Squares of differential operators for a quartic dispersion

(a) On the line, with p = −i d/dx, let H = p⁴ + 4px²p + 6x⁴ − x². Enclose E₀, the infimum of ⟨H⟩.
(b) As in (a), with H = p⁴ + 6px²p + 6x⁴ − x².

Bounds are rounded outwards (lower ones down, upper ones up). Gaps and percentages come from the rounded numbers as printed.

(a) H is real, so take ψ real. Products are reduced by parts: ∫fψψ′ = −½∫f′ψ², ∫fψ′ψ″ = −½∫f′ψ′² and ∫fψψ″ = ∫(½f″ψ² − fψ′²).

The squares
  ‖ψ″ − 2x²ψ + (7/5)ψ‖² = ⟨p⁴ + 4px²p − (14/5)p² + 4x⁴ − (28/5)x² − 51/25⟩
  2‖x²ψ − (3/10)ψ‖² = ⟨2x⁴ − (6/5)x² + 9/50⟩
  (14/5)‖ψ′ + (10/7)xψ‖² = ⟨(14/5)p² + (40/7)x² − 4⟩
  (3/35)‖xψ‖² = ⟨(3/35)x²⟩
add up to ⟨H − 293/50⟩, so E₀ ≥ 293/50 = 5.86.

Mixing xψ′ into the squares does better:
  ‖ψ″ + (61/25)x²ψ + (74/25)xψ′ + (37/25)ψ‖² = ⟨p⁴ + (2426/625)px²p − (148/25)p² + (3721/625)x⁴ − (9028/625)x² + 1681/625⟩
  (29/625)‖x²ψ + (36/29)xψ′ − (32/29)ψ‖² = ⟨(1296/18125)px²p + (29/625)x⁴ − (172/625)x² + 2176/18125⟩
  (34/725)‖xψ′ + (31/34)ψ‖² = ⟨(34/725)px²p − 93/24650⟩
  (148/25)‖ψ′ + (225/148)xψ‖² = ⟨(148/25)p² + (2025/148)x² − 9⟩
  (139/3700)‖xψ‖² = ⟨(139/3700)x²⟩
These add up to ⟨H − 1053/170⟩, so E₀ ≥ 1053/170 > 6.194.

The state e^(−3x²/4) has ⟨p⁴⟩ = 27/16, ⟨px²p⟩ = 3/4, ⟨x⁴⟩ = 1/3 and ⟨x²⟩ = 1/3, so E₀ ≤ 27/16 + 3 + 2 − 1/3 = 305/48 < 6.355.

So 6.194 ≤ E₀ ≤ 6.355, a gap of 3.7% of the height above the least value of H's Weyl symbol (4.39). Numerically (uncertified) E₀ ≈ 6.3446. On the same scale the lower bounds 5.860 and 6.194 miss it by 11% and 3.4%, and the upper by 0.24%.

(b) The squares
  ‖ψ″ − (29/12)x²ψ + (19/12)ψ‖² = ⟨p⁴ + (29/6)px²p − (19/6)p² + (841/144)x⁴ − (551/72)x² − 335/144⟩
  (23/144)‖x²ψ − (1/23)ψ‖² = ⟨(23/144)x⁴ − (1/72)x² + 1/3312⟩
  (7/6)‖xψ′‖² = ⟨(7/6)px²p⟩
  (19/6)‖ψ′ + (55/38)xψ‖² = ⟨(19/6)p² + (3025/456)x² − 55/12⟩
  (5/152)‖xψ‖² = ⟨(5/152)x²⟩
add up to ⟨H − 1907/276⟩, so E₀ ≥ 1907/276 > 6.909.

The state e^(−3x²/4) has ⟨p⁴⟩ = 27/16, ⟨px²p⟩ = 3/4, ⟨x⁴⟩ = 1/3 and ⟨x²⟩ = 1/3, so E₀ ≤ 27/16 + 9/2 + 2 − 1/3 = 377/48 < 7.855.

So 6.909 ≤ E₀ ≤ 7.855, a gap of 19% of the height above the least value of H's Weyl symbol (4.88). Numerically (uncertified) E₀ ≈ 7.8424. On the same scale the lower bound misses it by 19%, and the upper by 0.26%.